The best order of 6 unequal inverse-square repellers in a linear harmonic trap

6 classical particles move on the x axis: 4 of kind A (charge q = 2, trap energy x²), 1 of kind B (charge q = 4, trap energy 2x²) and 1 of kind C (charge q = 9, trap energy 4.5x²). A pair at distance r adds qq′/r². Find the order in the ground state, and enclose its energy E₀.

Bounds, including the cost of other orders, are rounded outwards (lower ones down, upper ones up), and the closest rival's energy down and its slack up. Percentages come from the printed bounds.

Clusters first. Write each trap energy as kx²/2. The k total 21, so Lagrange's identity bounds the trap energy below by Σ_pairs kk′r²/42, and each pair can be minimized alone.
pair | number | energy | best r | minimum
AA | 6 | (2/21)r² + 4/r² | 2.546 | 1.2344
AB | 4 | (4/21)r² + 8/r² | 2.546 | 2.4689
AC | 4 | (3/7)r² + 18/r² | 2.546 | 5.5549
BC | 1 | (6/7)r² + 36/r² | 2.546 | 11.1098
So E₀ ≥ 50.61. The sum of a triple's three such pair energies has the minimum (certified as below) AAA 4.536 (×4), ABA 7.198 (×6), ACA 13.537 (×6), ACB 21.375 (×4). Each pair lies in 4 triples, and dividing the total by 4 gives E₀ ≥ 57.01. The 15 clusters of 4, divided by 6, give 64.77. The 6 clusters of 5, divided by 4, give 70.83.

In a fixed order each pair energy is convex in x′ − x, so it lies above its tangent at trial positions, a constant force 2qq′/r³. The particles then decouple. With G the net force on one from the others, minimizing kx²/2 − Gx gives E ≥ E_trial − Σ (kx − G)²/(2k) for that whole order. Take AABCAA at −3.53, −2.38, −1.15, 0.59, 2.19, 3.38. For each later particle, a row gives the distance, the pair energy and the force on that particle.
A₁ | 1.15, 3.025, 5.26 | 2.38, 1.412, 1.187 | 4.12, 1.06, 0.515 | 5.72, 0.122, 0.043 | 6.91, 0.084, 0.024
A₂ | 1.23, 5.288, 8.598 | 2.97, 2.041, 1.374 | 4.57, 0.192, 0.084 | 5.76, 0.121, 0.042
B₃ | 1.74, 11.891, 13.667 | 3.34, 0.717, 0.429 | 4.53, 0.39, 0.172
C₄ | 1.6, 7.031, 8.789 | 2.79, 2.312, 1.658
A₅ | 1.19, 2.825, 4.747
particle | G | kx | slack
A₁ | −7.029 | −7.06 | 0.00024
A₂ | −4.838 | −4.76 | 0.0015
B₃ | −4.483 | −4.6 | 0.0017
C₄ | 5.109 | 5.31 | 0.0022
A₅ | 4.598 | 4.38 | 0.012
A₆ | 6.643 | 6.76 | 0.0034
The rows' pair energies sum to 5.703 + 7.642 + 12.998 + 9.343 + 2.825, and the trap adds 38.557. The minimum for AABCAA is therefore in [77.046, 77.068].

trial for AABCAA | lower | upper | gap/E₀
equal spacing 1.4 from −3.7, matched to the equilibrium | 23 | 81 | 75%
equilibrium rounded to 0.1 | 75.1 | 77.2 | 2.7%
equilibrium rounded to 0.01 | 77.046 | 77.068 | 0.029%
equilibrium rounded to 0.001 | 77.065913 | 77.066008 | 0.00012%
Measured from the final upper bound, the cluster bounds leave 34%, 26%, 16% and 8.1%.

The closest rival, AAACBA, taken at −3.56, −2.43, −1.42, 0.07, 1.88, 3.31, has the unbalanced forces −0.117, 0.094, 0.017, 0.109, −0.105, 0.053, so it can't go below its energy less its slack, 77.358 − 0.009 = 77.349. Certifying all 15 orders (up to reflection) at their equilibria, in interval arithmetic, took 0.01 s.
rank | order | spacings | E, at least
1 | AABCAA | 1.15, 1.23, 1.74, 1.61, 1.18 | 77.066002
2 | AAACBA | 1.14, 1.01, 1.49, 1.81, 1.43 | 77.358
3 | AACABA | 1.18, 1.60, 1.46, 1.18, 1.40 | 77.731
4 | AAACAB | 1.13, 1.01, 1.48, 1.52, 1.28 | 78.91
5 | AAABCA | 1.12, 0.98, 1.14, 1.71, 1.85 | 79.69
6 | AABACA | 1.13, 1.21, 1.13, 1.44, 1.84 | 79.72
7 | AACAAB | 1.18, 1.60, 1.44, 0.95, 1.23 | 79.78
8 | AAAACB | 1.11, 0.97, 0.93, 1.43, 1.94 | 80.68
9 | ABAACA | 1.38, 1.13, 0.91, 1.42, 1.84 | 80.91
10 | ACAAAB | 1.83, 1.41, 0.90, 0.91, 1.20 | 83.16
11 | AAABAC | 1.11, 0.97, 1.11, 1.10, 1.44 | 84.97
12 | AAAABC | 1.10, 0.96, 0.90, 1.09, 1.71 | 85.46
13 | AABAAC | 1.12, 1.19, 1.08, 0.89, 1.42 | 85.53
14 | ABAAAC | 1.37, 1.11, 0.88, 0.88, 1.41 | 86.92
15 | BAAAAC | 1.19, 0.90, 0.86, 0.87, 1.40 | 89.28
The first equilibrium's energy is at most 77.066003. So 77.066002 ≤ E₀ ≤ 77.066003, and the ground state is AABCAA. Any inequivalent order costs at least 0.29 more, about 0.38% of E₀.